Contact forces on a line: energy bounds for AAABC with masses 1 : 1 : 2

Particles on a continuous line, at zero total momentum, have H = Σpᵢ²/2mᵢ − Σgᵢⱼ δ(xᵢ − xⱼ), with ħ = 1, masses m_A = 1, m_B = 1 and m_C = 2, and couplings g_AA = 0, g_AB = 1, g_AC = 1 and g_BC = 1. Like particles are bosons. Bound the bottom E of the spectrum of AAABC, and test its stability.

Bounds given as decimals are rounded outwards (lower ones down, upper ones up), and decimal values of ε down. Percentages come from the printed numbers.

Pairs. If the kinetic energy is shared out as Σaᵢⱼpᵢⱼ², with pᵢⱼ conjugate to xᵢ − xⱼ, each attractive pair contributes at least −g²/4a. With μ the reduced mass, the naive a = 1/(8μ) drops the pairs' overall motion, and Hall and Post's a = (mᵢ + mⱼ)/(2μΣm) does not. Their optimized version also mixes spectators' momenta into each pᵢⱼ (particles are numbered alphabetically). Percentages are gaps to the best upper bound, relative to its size.
The attractive pairs AB, AC and BC get a = (1/4, 3/16, 3/16) and E ≥ 3 × (−1) + 3 × (−4/3) − 4/3 = −25/3 (161%), or a = (1/3, 3/8, 3/8) and E ≥ 3 × (−3/4) + 3 × (−2/3) − 2/3 = −59/12 (54%). With p₁₄ = (p₁ − p₄)/2 − (1/6)(p₂ + p₃) − (3/28)p₅, p₁₅ = (p₁ − p₅)/2 − (5/18)(p₂ + p₃) − (5/24)p₄ and p₄₅ = (p₄ − p₅)/2 − (1/9)(p₁ + p₂ + p₃), the shares can be a = (0.50565, 0.45441, 0.39990), rounded down, and E ≥ −3.759 (18%).

Orderings. Cut space into the orderings of the particles, and split each contact's g into shares y and y′ for the two orderings that meet there. In one ordering, give the particles numbers u that step up by y from left to right. Completing the squares |∂ᵢΨ + 2mᵢuᵢΨ|², with Σmu shifted to 0, absorbs those shares and leaves the energy ε = −2[Σmu² − (Σmu)²/Σm], so E ≥ min ε. One choice is y = g/2. Another is Barta's, 2mᵢuᵢ = −∂ᵢ ln ψ for ψ = exp(−Σκᵢⱼ|xᵢ − xⱼ|) with κ = μg, and then ε is ψ's local energy. Mirror images are counted together.
Here κ = 0 (AA), 1/2 (AB), 2/3 (AC) and 2/3 (BC).
ordering | ε for y = g/2 | 2mu from ψ | its ε
AAABC | −29/12 | −7/6, −7/6, −7/6, 5/6, 8/3 | −25/6
AAACB | −5/3 | −7/6, −7/6, −7/6, 4/3, 13/6 | −29/6
AABAC | −19/4 | −7/6, −7/6, −1/6, −1/6, 8/3 | −19/6
AABCA | −11/3 | −7/6, −7/6, −1/6, 4/3, 7/6 | −5/2
AACAB | −41/12 | −7/6, −7/6, 0, 1/6, 13/6 | −67/18
AACBA | −41/12 | −7/6, −7/6, 0, 7/6, 7/6 | −49/18
ABAAC | −41/12 | −7/6, −7/6, −1/6, −1/6, 8/3 | −19/6
ABACA | −65/12 | −7/6, −7/6, −1/6, 4/3, 7/6 | −5/2
ACAAB | −11/4 | −7/6, −4/3, 1/6, 1/6, 13/6 | −7/2
BAAAC | −17/12 | −13/6, −1/6, −1/6, −1/6, 8/3 | −25/6
Halving is limited by ABACA, where u = (0, 1/2, 1, 3/2, 2) and E ≥ −2[39/4 − (13/2)²/6] = −65/12 (70%). Barta's choice is limited by AAACB, and gives E ≥ −29/6 (51%).

Best shares. Maximizing min ε, with y + y′ ≥ g at each contact, is a convex problem, whose solution is rounded here. The last column compares its multipliers with the orderings' probabilities in the best one-term trial state, each rounded so that they add up to 1.
ordering | y | ε | probability
AAABC | 0, 0, 0.762, 0.369 | −3.230 | 0.070 / 0.059
AAACB | 0, 0, 0.738, 0.631 | −3.229 | 0.098 / 0.077
AABAC | 0, 0.435, 0.238, 0.582 | −3.222 | 0.076 / 0.075
AABCA | 0, 0.511, 0.459, 0.418 | −3.227 | 0.134 / 0.150
AACAB | 0, 0.519, 0.262, 0.745 | −3.226 | 0.116 / 0.106
AACBA | 0, 0.589, 0.541, 0.255 | −3.232 | 0.147 / 0.162
ABAAC | 0.142, 0.565, 0, 0.631 | −3.231 | 0.073 / 0.075
ABACA | 0.189, 0.489, 0.411, 0.369 | −3.228 | 0.130 / 0.150
ACAAB | 0.322, 0.481, 0, 0.811 | −3.228 | 0.101 / 0.097
BAAAC | 0.858, 0, 0, 0.678 | −3.229 | 0.055 / 0.049
So E ≥ −3.232, and with six decimals in y, E ≥ −3.228 (1.1%, 0.1 s).

Upper bounds. The state exp(−Σ c × gap between neighbours) is continuous if each rate c depends only on the two groups that the gap separates, and an ordering then has weight Π1/c, as does its mirror image.
Barta's ψ has c = 7/6 (A|AABC), 13/6 (B|AAAC), 8/3 (C|AAAB), 7/3 (AA|ABC), 7/3 (AB|AAC), 5/2 (AC|AAB) and 7/2 (BC|AAA), and the weighted mean of its ε gives E ≤ −3.146. Rates (1.3, 2, 2.6, 2.4, 2.4, 2.6, 3.3) give −3.186, and a sum of six such terms gives −3.194 (8.5 s).

Result. The same method bounds the fragments, whose energies are the break-up thresholds. For the whole cluster, −3.228 ≤ E ≤ −3.194. The thresholds obey E(AABC) ≥ −2.196, E(ABC) + E(AA) ≥ −1.223, E(AAAC) ≥ −1.053 and E(AAC) + E(AB) ≥ −0.937, and the rest are no lower than the last, so AAABC is stable by at least 0.99.